Contact forces on a line: energy bounds for AABBC with masses 1 : 4 : 2

Particles on a continuous line, at zero total momentum, have H = Σpᵢ²/2mᵢ − Σgᵢⱼ δ(xᵢ − xⱼ), with ħ = 1, masses m_A = 1, m_B = 4 and m_C = 2, and couplings g_AA = 1, g_AB = 1, g_AC = 2, g_BB = −1 and g_BC = 2. Like particles are bosons. Bound the bottom E of the spectrum of AABBC, and test its stability.

Bounds given as decimals are rounded outwards (lower ones down, upper ones up), and decimal values of ε down. Percentages come from the printed numbers.

Pairs. If the kinetic energy is shared out as Σaᵢⱼpᵢⱼ², with pᵢⱼ conjugate to xᵢ − xⱼ, each attractive pair contributes at least −g²/4a. With μ the reduced mass, the naive a = 1/(8μ) drops the pairs' overall motion, and Hall and Post's a = (mᵢ + mⱼ)/(2μΣm) does not. Their optimized version also mixes spectators' momenta into each pᵢⱼ (particles are numbered alphabetically). Percentages are gaps to the best upper bound, relative to its size.
The attractive pairs AA, AB, AC and BC get a = (1/4, 5/32, 3/16, 3/32) and E ≥ −1 + 4 × (−8/5) + 2 × (−16/3) + 2 × (−32/3) = −197/5 (172%), or a = (1/6, 25/96, 3/16, 3/16) and E ≥ −3/2 + 4 × (−24/25) + 2 × (−16/3) + 2 × (−16/3) ≥ −26.68 (85%). With p₁₂ = (p₁ − p₂)/2, p₁₃ = (p₁ − p₃)/2 − (37/170)p₂ − (1/5)p₄ − (39/170)p₅, p₁₅ = (p₁ − p₅)/2 − (10/41)p₂ − (21/82)(p₃ + p₄) and p₃₅ = (p₃ − p₅)/2 − (3/86)(p₁ + p₂) − (4/43)p₄, the shares can be a = (0.2227, 0.1817, 0.3639, 0.2612), rounded down, and E ≥ −19.78 (37%).

Orderings. Cut space into the orderings of the particles, and split each contact's g into shares y and y′ for the two orderings that meet there. In one ordering, give the particles numbers u that step up by y from left to right. Completing the squares |∂ᵢΨ + 2mᵢuᵢΨ|², with Σmu shifted to 0, absorbs those shares and leaves the energy ε = −2[Σmu² − (Σmu)²/Σm], so E ≥ min ε. One choice is y = g/2. Another is Barta's, 2mᵢuᵢ = −∂ᵢ ln ψ for ψ = exp(−Σκᵢⱼ|xᵢ − xⱼ|) with κ = μg, and then ε is ψ's local energy. Mirror images are counted together.
Here κ = 1/2 (AA), 4/5 (AB), 4/3 (AC), −2 (BB) and 8/3 (BC).
ordering | ε for y = g/2 | 2mu from ψ | its ε
AABBC | −107/24 | −103/30, −73/30, 14/15, −46/15, 8 | −941/36
AABCB | −635/24 | −103/30, −73/30, 14/15, 8/3, 34/15 | −683/60
AACBB | −347/24 | −103/30, −73/30, −8/3, 94/15, 34/15 | −971/60
ABABC | −43/3 | −103/30, −2/3, −5/6, −46/15, 8 | −845/36
ABACB | −191/6 | −103/30, −2/3, −5/6, 8/3, 34/15 | −523/60
ABBAC | −155/24 | −103/30, −2/3, −14/3, 23/30, 8 | −24.97
ABBCA | −8 | −103/30, −2/3, −14/3, 16/3, 103/30 | −21.68
ABCAB | −257/8 | −103/30, −2/3, 0, 11/6, 34/15 | −8.28
ABCBA | −25 | −103/30, −2/3, 0, 2/3, 103/30 | −11.90
ACABB | −40/3 | −103/30, −16/3, 7/30, 94/15, 34/15 | −223/12
ACBAB | −491/24 | −103/30, −16/3, 14/3, 11/6, 34/15 | −361/20
BAABC | −467/24 | −34/15, −11/6, −5/6, −46/15, 8 | −19.85
BAACB | −947/24 | −34/15, −11/6, −5/6, 8/3, 34/15 | −5.09
BABAC | −107/6 | −34/15, −11/6, −14/3, 23/30, 8 | −21.34
BACAB | −40 | −34/15, −11/6, 0, 11/6, 34/15 | −4.65
BBAAC | −89/8 | −34/15, −94/15, −7/30, 23/30, 8 | −21.88
Halving is limited by BACAB, where u = (0, 1/2, 3/2, 5/2, 3) and E ≥ −2[47 − 18²/12] = −40 (177%). Barta's choice is limited by AABBC, and gives E ≥ −941/36 (81%).

Best shares. Maximizing min ε, with y + y′ ≥ g at each contact, is a convex problem, whose solution is rounded here. The last column compares its multipliers with the orderings' probabilities in the best one-term trial state, each rounded so that they add up to 1.
ordering | y | ε | probability
AABBC | 0.5, 1.07, −0.5, 1.79 | −15.17 | 0.080 / 0.057
AABCB | 0.5, 1.08, 0.71, 0.21 | −15.13 | 0.081 / 0.091
AACBB | 0.5, 0.69, 1.29, −0.5 | −15.18 | 0.078 / 0.071
ABABC | 1.18, −0.07, 0.3, 1.64 | −15.27 | 0.071 / 0.056
ABACB | 1.22, −0.08, 1.06, 0.36 | −15.16 | 0.067 / 0.089
ABBAC | 1.25, −0.5, 0.7, 1.38 | −15.19 | 0.063 / 0.046
ABBCA | 1.27, −0.5, 1.55, 0.62 | −15.18 | 0.120 / 0.097
ABCAB | 1.2, 0.64, 0.94, −0.27 | −15.31 | 0.074 / 0.100
ABCBA | 1.27, 0.45, 0.45, 1.27 | −15.08 | 0.062 / 0.066
ACABB | 0.67, 1.31, 0.47, −0.5 | −15.14 | 0.059 / 0.051
ACBAB | 0.69, 1.36, 0.53, −0.27 | −15.20 | 0.075 / 0.072
BAABC | −0.18, 0.5, 0.38, 1.55 | −15.22 | 0.042 / 0.042
BAACB | −0.22, 0.5, 0.98, 0.45 | −15.21 | 0.037 / 0.067
BABAC | −0.25, 0.49, 0.62, 1.31 | −15.08 | 0.040 / 0.034
BACAB | −0.2, 1.02, 1.02, −0.2 | −14.92 | 0.020 / 0.037
BBAAC | −0.5, 0.51, 0.5, 1.33 | −15.26 | 0.031 / 0.024
So E ≥ −15.31, and with six decimals in y, E ≥ −15.18 (5.0%, 0.1 s).

Upper bounds. The state exp(−Σ c × gap between neighbours) is continuous if each rate c depends only on the two groups that the gap separates, and an ordering then has weight Π1/c, as does its mirror image.
Barta's ψ has c = 103/30 (A|ABBC), 34/15 (B|AABC), 8 (C|AABB), 88/15 (AA|BBC), 41/10 (AB|ABC), 263/30 (AC|ABB), 128/15 (BB|AAC) and 74/15 (BC|AAB), and the weighted mean of its unrounded ε gives E ≤ −11.99. Rates (3.3, 4.4, 7, 5.8, 5.9, 8.1, 8.4, 6.6) give −14.16, and a sum of six such terms gives −14.46 (2.9 s).

Result. The same method bounds the fragments, whose energies are the break-up thresholds. For the whole cluster, −15.18 ≤ E ≤ −14.46. The thresholds obey E(AABC) ≥ −9.63, E(ABBC) ≥ −9.40, E(ABC) + E(AB) ≥ −5.90 and E(BBC) + E(AA) ≥ −5.63, and the rest are no lower than the last, so AABBC is stable by at least 4.8.